The shared proton in 6-hydroxy-1-formylfulvene

In 6-hydroxy-1-formylfulvene (SMILES O=CC1=CC=C/C1=C/O), let x be the part of the nuclei's displacement that changes sign when the proton moves from one O to the other, and y the accompanying part that does not, in mass-weighted units of 0.294 and 0.386 √u Å. In cm⁻¹, on the whole plane,

H = −196 ∂²/∂x² − 113 ∂²/∂y² + V(x) + 873(y − x²)², V = −838.1x² + 497x⁴.

The surface was fitted to MP2/def2-TZVP energies near the valley, for |x| ≤ 1 (rms error 10 cm⁻¹); the rounded numbers define H. With other modes frozen and an approximate barrier, its splittings can be far from the molecule's. Bound the lowest levels that are even and odd in x, E₀ and E₁, and δ = E₁ − E₀. All claims are about this model, not about experiment.

Bounds, including intermediate ones, derived ones and any figure marked "at least", are rounded outwards (lower ones down, upper ones up). Percentages and values of δ come from the printed numbers.

The valley y = x² has minima of −353.3 at x = ±0.918. At each x, the motion in y is an oscillator with ground energy √(113·873) ≥ 314.084. Replacing it by that number lowers H (Brattsev and Epstein's form of the Born–Oppenheimer bound). The remaining −196 d²/dx² + V has certified levels above −14.134 and 357.772, so E₀ and E₁ are at least 299.950 and 671.856.

The same oscillator state, f(x)exp(−a(y − x²)²/2) with a = √(873/113), gives Born and Huang's upper bounds. Its dependence on x adds 2·196·ax² ≤ 1089.6x² to V, and the levels are at most 660.279 and 1489.060. Holding the Gaussian at y = 0.3 instead turns V into 78.57 − 1361.9x² + 1370x⁴, and gives 466.398 and 1079.526.

For a convergent lower bound, set aside 0.2 of the spring as a fixed oscillator:

873(y − x²)² = 174.6(y − 0.3)² + 698.4S² − (174.6/0.8)(x² − 0.3)², S = y − 0.3 − (x² − 0.3)/0.8.

V plus the negative term is about −7849.73 + 2247.6x² + 278.75(x² − 5.3)². So H is two oscillators, with quanta 1327.4 and 280.93, plus squares. Bazley and Fox's S² ≥ SPS, with P the projector on products of N states in x, of one parity, and L in y, and the like for the other square, leaves a finite matrix. The upper ends are Ritz values in (N + 1) × (L + 1) states. Past 8 × 6, each row is the tightest on E₀ of three sizes tried.

N × L | E₀ | E₁ | δ | time
3 × 2 | [341, 450] | [760, 922] | [310, 581] | 20 ms
4 × 3 | [388, 443] | [845, 902] | [402, 514] | 30 ms
6 × 4 | [420, 434] | [876, 897] | [442, 477] | 30 ms
8 × 6 | [429.6, 431.4] | [891.8, 894.0] | [460.4, 464.4] | 40 ms
8 × 11 | [430.918, 430.940] | [893.511, 893.525] | [462.571, 462.607] | 60 ms
11 × 15 | [430.93399, 430.93437] | [893.52202, 893.52220] | [462.58765, 462.58821] | 200 ms

This passes the adiabatic lower bound at 3 × 2. Relative to the zero-point energy 784, that bound is off by 17%, Born and Huang's by 29% and the fixed Gaussian's by 4.5%. For this model of 6-hydroxy-1-formylfulvene, the best bounds above give 462.58765 ≤ δ ≤ 462.58821. Differences of one-sided bounds are not bounds: the valley alone gives δ ≈ 371.906 (too low), Born and Huang's state gives δ ≈ 828.781 (too high) and the fixed Gaussian gives δ ≈ 613.128 (too high). E₀ lies above the saddle's energy plus the zero-point energy in y, by at least 110.

Gaps and ratios use the printed bounds unless stated. Intermediate decimals and uncertified values are each rounded from full precision.